A particle in a polyiamond of 25 triangles

·· ·· ·· ▲A ·· ▲B ▼C ·· ·· ·· ·· ··
·· ·· ▲D ▼E ▲F ▼G ▲H ▼I ▲J ·· ·· ··
▼K ▲L ▼M ▲N ▼O ▲P ▼Q ▲R ▼S ▲T ·· ··
·· ·· ·· ·· ·· ▼U ▲V ·· ·· ▼W ▲X ▼Y

These equilateral triangles of side 1 are joined along their common edges. Bound the lowest eigenvalue λ₁ of the continuum −∇² with hard walls. Then enclose the next levels.

Bounds are rounded outwards (lower ones down, upper ones up), and the tabulated levels μ are rounded down. Gaps and ratios come from the printed bounds.

The area is 25√3/4, so Faber–Krahn gives λ₁ ≥ 1.678. Along the three lattice directions, chord lengths ℓ are at most (5, 4, 3) in O and P; (4, 4, 3) in E and F; (5, 3, 3) in Q. Each chord costs at least π²/ℓ², |∇ψ|² is 2/3 of the three squared derivatives' sum, and no triangle, listed or not, has a smaller Σ1/ℓ² than the first, so λ₁ ≥ (2π²/3)(1/25 + 1/16 + 1/9) ≥ 1.405.

Crouzeix–Raviart functions are linear on each triangle and match only at edge midpoints. Their lowest level μ obeys μu = 16u − 4s, where s sums u over the other edges of an edge's two triangles. By Collatz–Wielandt, the largest s/u for any positive u on the 27 inner edges bounds μ from below:

edge | u | s | s/u ≤
AE | 31 | 36 + 67 = 103 | 3.323
BC | 15 | 50 | 3.334
BG | 50 | 15 + 80 + 74 = 169 | 3.380
DE | 36 | 31 + 24 + 67 = 122 | 3.389
DM | 24 | 36 + 17 + 28 = 81 | 3.375
EF | 67 | 31 + 36 + 80 + 81 = 228 | 3.403
FG | 80 | 50 + 67 + 81 + 74 = 272 | 3.400
FO | 81 | 67 + 80 + 54 + 75 = 276 | 3.408
GH | 74 | 50 + 80 + 49 + 72 = 251 | 3.392
HI | 49 | 74 + 72 + 20 = 166 | 3.388
HQ | 72 | 74 + 49 + 72 + 50 = 245 | 3.403
IJ | 20 | 49 + 18 = 67 | 3.350
JS | 18 | 20 + 25 + 15 = 60 | 3.334
KL | 5 | 17 | 3.400
LM | 17 | 24 + 5 + 28 = 57 | 3.353
MN | 28 | 24 + 17 + 54 = 95 | 3.393
NO | 54 | 81 + 28 + 75 = 184 | 3.408
OP | 75 | 81 + 54 + 72 + 48 = 255 | 3.400
PQ | 72 | 72 + 75 + 48 + 50 = 245 | 3.403
PU | 48 | 75 + 72 + 15 = 162 | 3.375
QR | 50 | 72 + 72 + 25 = 169 | 3.380
RS | 25 | 18 + 50 + 15 = 83 | 3.320
ST | 15 | 18 + 25 + 5 = 48 | 3.200
TW | 5 | 15 + 2 = 17 | 3.400
UV | 15 | 48 | 3.200
WX | 2 | 5 + 1 = 6 | 3.000
XY | 1 | 2 | 2.000

So μ ≥ 16 − 4×92/27 = 64/27, from FO and NO. Liu's bound 1/λ₁ ≤ 1/μ + (0.1893h)² allows for what such functions miss on triangles of side h. With h = 1 it gives λ₁ ≥ 2.184. From above, take a continuous piecewise linear ψ with these values on the lattice with h = 1/2, where dots lie on the wall:

                 ·       ·   ·   ·
               ·   ·   ·   1   ·
             ·   4   ·   6   ·   ·   ·
           ·   7  12  14  14  10   6   ·
 ·   ·   ·   6  13  17  19  16  11   5   ·
   ·   1   3   7  11  14  14  10   6   3   ·
     ·   ·   ·   ·   ·   6   ·   ·   ·   1   ·   ·   ·
                       ·   1   ·       ·   0   0   ·
                         ·   ·   ·       ·   ·   ·

With Σψ² = 2786 and Σψψ′ = 6610 over neighbouring pairs, λ₁ ≤ 32(8358 − 6610)/(8358 + 6610) ≤ 3.738. On finer meshes, the same two methods give:

h | edges | μ | lower | upper | gap/upper | time
1/2 | 129 | 2.8944 | 2.821 | 3.725 | 24% | 10 ms
1/4 | 558 | 3.0909 | 3.069 | 3.397 | 9.7% | 20 ms
1/8 | 2316 | 3.1708 | 3.165 | 3.291 | 3.8% | 50 ms
1/16 | 9432 | 3.20349 | 3.202 | 3.253 | 1.6% | 0.7 s (also bounding λ₂ to λ₉)

The finest mesh also proves λ₂ ≥ ρ = 5.61. For a normalized trial state u of energy Λ < ρ and a field σ with div σ = −Λu, let η² = ∫|σ − ∇u|². Lehmann–Goerisch gives 1/λ₁ ≤ 1/Λ + ρη²/(Λ²(ρ − Λ)).

degree | triangles | η² | lower | upper Λ | gap/upper | time
2 | 100 | 0.093 | 3.08 | 3.30 | 6.7% | 20 ms
4 | 100 | 0.024 | 3.186 | 3.242 | 1.7% | 20 ms
2 | 248, graded | 0.0133 | 3.207 | 3.239 | 0.99% | 20 ms
4 | 396, graded | 0.000112 | 3.22668 | 3.22695 | 0.0084% | 70 ms

With λ₆ ≥ 13.4 and five trial states of degree 4, the matrix form of the same bound gives:

level | Liu, h = 1/16 | lower | upper | upper over λ₁'s
2 | 5.611 | 5.62911 | 5.62932 | 1.74
3 | 8.355 | 8.38320 | 8.38351 | 2.60
4 | 9.733 | 9.8401 | 9.8438 | 3.05
5 | 11.96 | 12.0311 | 12.0341 | 3.73